A Delsarte–Yudin test of 9 mutually unbiased bases in dimension 17 as a ground state of exp(−4r²) on ℂP¹⁶

N = 153 pure states of a system with 17 levels act as classical particles. Unit vectors x and y have the distance r = √(1 − |⟨x,y⟩|²). The energy E sums exp(−4r²) over all 11628 pairs, and E₀ is its minimum. The candidate is 9 of the 18 mutually unbiased bases that are known to exist here.

Bounds are rounded outwards (lower ones down, upper ones up). Unlike other decimals, differences from a bound (also as percentages) use its printed value.

A vector is orthogonal to the 16 others of its basis, and has squared overlap 1/17 with the 136 in other bases.

With t = |⟨x,y⟩|², a pair has f(t) = exp(4t − 4). The zonal polynomials of ℂP¹⁶ are P₁ = (17t − 1)/16, P₂ = (171t² − 36t + 1)/136, P₃ = (1330t³ − 570t² + 57t − 1)/816, … Decimals are calculated from unrounded values, and then rounded.
t | partners n | f | P₁ | P₂ | P₃
0 | 16 | 0.018315639 | −1/16 | 1/136 | −1/816
1/17 | 136 | 0.023174427 | 0 | −19/4913 | 200/250563
So E/N = ½ Σ n f = 1.722386. The candidate's structure factors S_k = 1 + Σ n P_k are S₁ = 0, S₂ = 171/289, S₃ = 5350/4913, so it's a 1-design. Any configuration's S_k are sums of squares, and for h = Σ c_k P_k,
2E/N = 153c₀ − h(1) + Σ n (f − h) + Σ_(k≥1) c_k S_k.
A bound needs h ≤ f and c₁, c₂, … ≥ 0.

Interpolating f at its own 0, 1/17, 1/17 gives Newton coefficients 0.018315639, 0.082599402, 0.17167122, and h = 0.023702443 + 0.10225167 P₁ + 0.13653383 P₂. It proves E₀/N ≥ 1.68199, and misses the candidate by (c₂S₂)/2 ≈ 0.0404.

With S₁ = 0 the 152 partners have the mean t = 1/19, so Jensen's inequality suggests a tangent there. At t = 1/19, f = 0.022607497 and f′ = 0.09042999, so the tangent is h = 0.023167435 + 0.085110578 P₁. The slack f − h = (t − 1/19)² f⁽²⁾(ξ)/2 is nonnegative, like every derivative of f. Hence E₀/N ≥ (153c₀ − h(1))/2 ≈ (153 × 0.023167435 − 0.10827801)/2, and
1.71816 ≤ E₀/N ≤ 1.72239.

These bounds differ by 0.00423, which is 4.8% of the 0.0890 saved over random positions. Of the slack, 88.7% comes from t = 0 and 11.3% from t = 1/17.